13 strictly correlated electrons in a harmonic dot

In the continuous plane, 13 electrons have the angle-averaged density ρ of oscillator orbitals of unit length. By radial nodes and angular momentum, the occupations are 2 in (0, 0), 4 in (0, 1), 4 in (0, 2), 2 in (1, 0) and 1 in (0, 3). Pairs at distance d repel with w = 1/d. V is the least mean repulsion of any plan, a joint distribution of the 13 positions with density ρ.

Bounds on V and on integrals are rounded outwards (lower ones down, upper ones up), and percentages come from the printed numbers unless stated otherwise. The tangent's constant term is rounded down.

For a closed-form bound, project each position stereographically to a unit vector X in three dimensions, with r = 1.3 on the equator. Then 1/d = cc′/|X − X′| for c² = 2.6/(1.69 + r²). By its tangent in |X − X′|² near 1.45², 1/|X − X′| is at least 0.7064 + 0.328 X·X′. The pair sums are squares of Σc and ΣcX less self-terms, and a mean square is at least the squared mean. With ∫ρc ≥ 11.03, ∫ρc² ≤ 9.799 and |∫ρcX| ≥ 0.75, this gives V ≥ ½[0.7064(11.03² − 9.799) + 0.328(0.75² − 9.799)] ≥ 37.9.

Upper bounds. The mean number N(r) within r is 1, 2, … at r = 0.529, 0.776, 0.968, 1.13, 1.26, 1.39, 1.51, 1.63, 1.76, 1.90, 2.08, 2.32. Cut ρ into 2600 thin annuli of equal weight, deal them into 200 equally likely configurations, optimize each one's angles and rotate it at random. Placing electrons at N(r) = t, 1 + t, 2 + t, … for 0 < t < 1 gives V ≤ 43.685, the zigzag t, 2 − t, 2 + t, 4 − t, 4 + t, … gives 43.601, and annealing the deal gives 43.568 (11 s).

Lower bounds. Suppose w ≥ g = u(r) + u(r′) + Σ_{l≤L} K_l(r, r′) cos lθ at all radii and mutual angles θ, where each kernel K_l is positive semidefinite. Summed over all pairs and self-pairs, its term is a sum of squared multipole moments, which average at least those of ρ (zero for l > 0). So V ≥ 12∫ρu + ½∬ρρK₀ − ½Σ∫ρK_l(r, r). A semidefinite program finds g in 20 radial splines, and interval arithmetic checks it everywhere, lowering it slightly where needed. Gaps to the best plan are relative to its repulsion:
L | unknowns | V ≥ | gap | time | g at r = r′ = 1.5
0 | 210 | 29.841 | 32% | 5 s | 0.333
1 | 420 | 38.233 | 12% | 5 s | 0.470 + 0.205 cos θ
2 | 630 | 41.394 | 5.0% | 8 s | 0.551 + 0.321 cos θ + 0.104 cos 2θ
3 | 840 | 42.728 | 1.9% | 9 s | 0.605 + 0.403 cos θ + 0.169 cos 2θ + 0.058 cos 3θ
4 | 1050 | 43.277 | 0.67% | 12 s | 0.641 + 0.460 cos θ + 0.215 cos 2θ + 0.094 cos 3θ + 0.031 cos 4θ
6 | 1470 | 43.530 | 0.087% | 14 s | 0.680 + 0.523 cos θ + 0.267 cos 2θ + 0.137 cos 3θ + 0.064 cos 4θ + 0.025 cos 5θ + 0.006 cos 6θ
8 | 1890 | 43.533 | 0.080% | 24 s | 0.684 + 0.529 cos θ + 0.272 cos 2θ + 0.141 cos 3θ + 0.068 cos 4θ + 0.028 cos 5θ + 0.008 cos 6θ + 0.001 cos 7θ
Terms of g under 0.0005 in size are left out.

So 43.533 ≤ V ≤ 43.568. What follows is uncertified. In the best plan, multipole fluctuations account for 9% of the unrounded gap (l = 1), 4% (l = 2), 8% (l = 3), 3% (l = 4), 2% (l = 6) and 2% (l = 7). The rest is any other l, w − g on the plan's pairs, and discretization.

The bound's derivative approximates the Kantorovich potential v = δV/δρ; a trap −v would balance the repulsion. The last three columns are averages over the best plan, for an electron at r and for the count within r:
r | N(r) | ρ | v − v(2.8) | r² × outward force | distance to nearest neighbour | count's variance
0.23 | 0.21 | 1.2 | 5.14 | 0.02 | 0.98 | 0.2
0.4 | 0.60 | 1.1 | 5.02 | 0.13 | 1.0 | 0.2
0.76 | 1.93 | 0.96 | 4.58 | 0.87 | 0.98 | 0.4
1 | 3.19 | 0.96 | 4.17 | 1.96 | 1.0 | 0.4
1.2 | 4.52 | 0.96 | 3.74 | 3.34 | 1.0 | 0.7
1.4 | 6.07 | 0.92 | 3.24 | 5.24 | 1.0 | 0.8
1.5 | 6.89 | 0.88 | 2.97 | 6.23 | 1.1 | 0.2
1.7 | 8.52 | 0.73 | 2.41 | 7.96 | 1.1 | 0.8
1.9 | 9.97 | 0.55 | 1.87 | 9.49 | 1.2 | 1.0
2.1 | 11.12 | 0.37 | 1.37 | 10.56 | 1.2 | 0.2
2.5 | 12.45 | 0.12 | 0.515 | 11.85 | 1.4 | 0.2
2.8 | 12.83 | 0.041 | 0 | 12.31 | 1.6 | 0.1

How closely the rounded series for g follow w at r = r′ = 1.5 (rounded and not yet lowered, they can slightly exceed it):
θ | w | L = 1 | L = 2 | L = 4 | L = 8
15° | 2.554 | 0.668 | 0.951 | 1.353 | 1.571
30° | 1.288 | 0.648 | 0.881 | 1.131 | 1.211
45° | 0.871 | 0.615 | 0.778 | 0.869 | 0.871
60° | 0.667 | 0.573 | 0.660 | 0.654 | 0.660
75° | 0.548 | 0.523 | 0.544 | 0.523 | 0.546
90° | 0.471 | 0.470 | 0.447 | 0.457 | 0.472
105° | 0.420 | 0.417 | 0.378 | 0.418 | 0.419
120° | 0.385 | 0.368 | 0.339 | 0.382 | 0.384
150° | 0.345 | 0.292 | 0.325 | 0.335 | 0.345
180° | 0.333 | 0.265 | 0.334 | 0.333 | 0.333

Each program's dual is a relaxed pair distribution. In any plan 13 + 2⟨Σ_{i<j} cos lθ⟩ is a mean square, but these distributions need to keep it nonnegative only for l ≤ L:
l | L = 1 | L = 2 | L = 4 | L = 8 | plan
1 | 0.4 | 0.1 | 0.3 | 0.3 | 0.4
2 | −137 | 1.8 | 0.4 | 0.5 | 0.6
3 | 48 | −128 | 2.5 | 0.6 | 1.2
4 | 150 | 58 | 7 | 8 | 8
5 | −40 | 27 | −80 | 6 | 4
6 | −105 | 126 | 78 | 2.2 | 3.0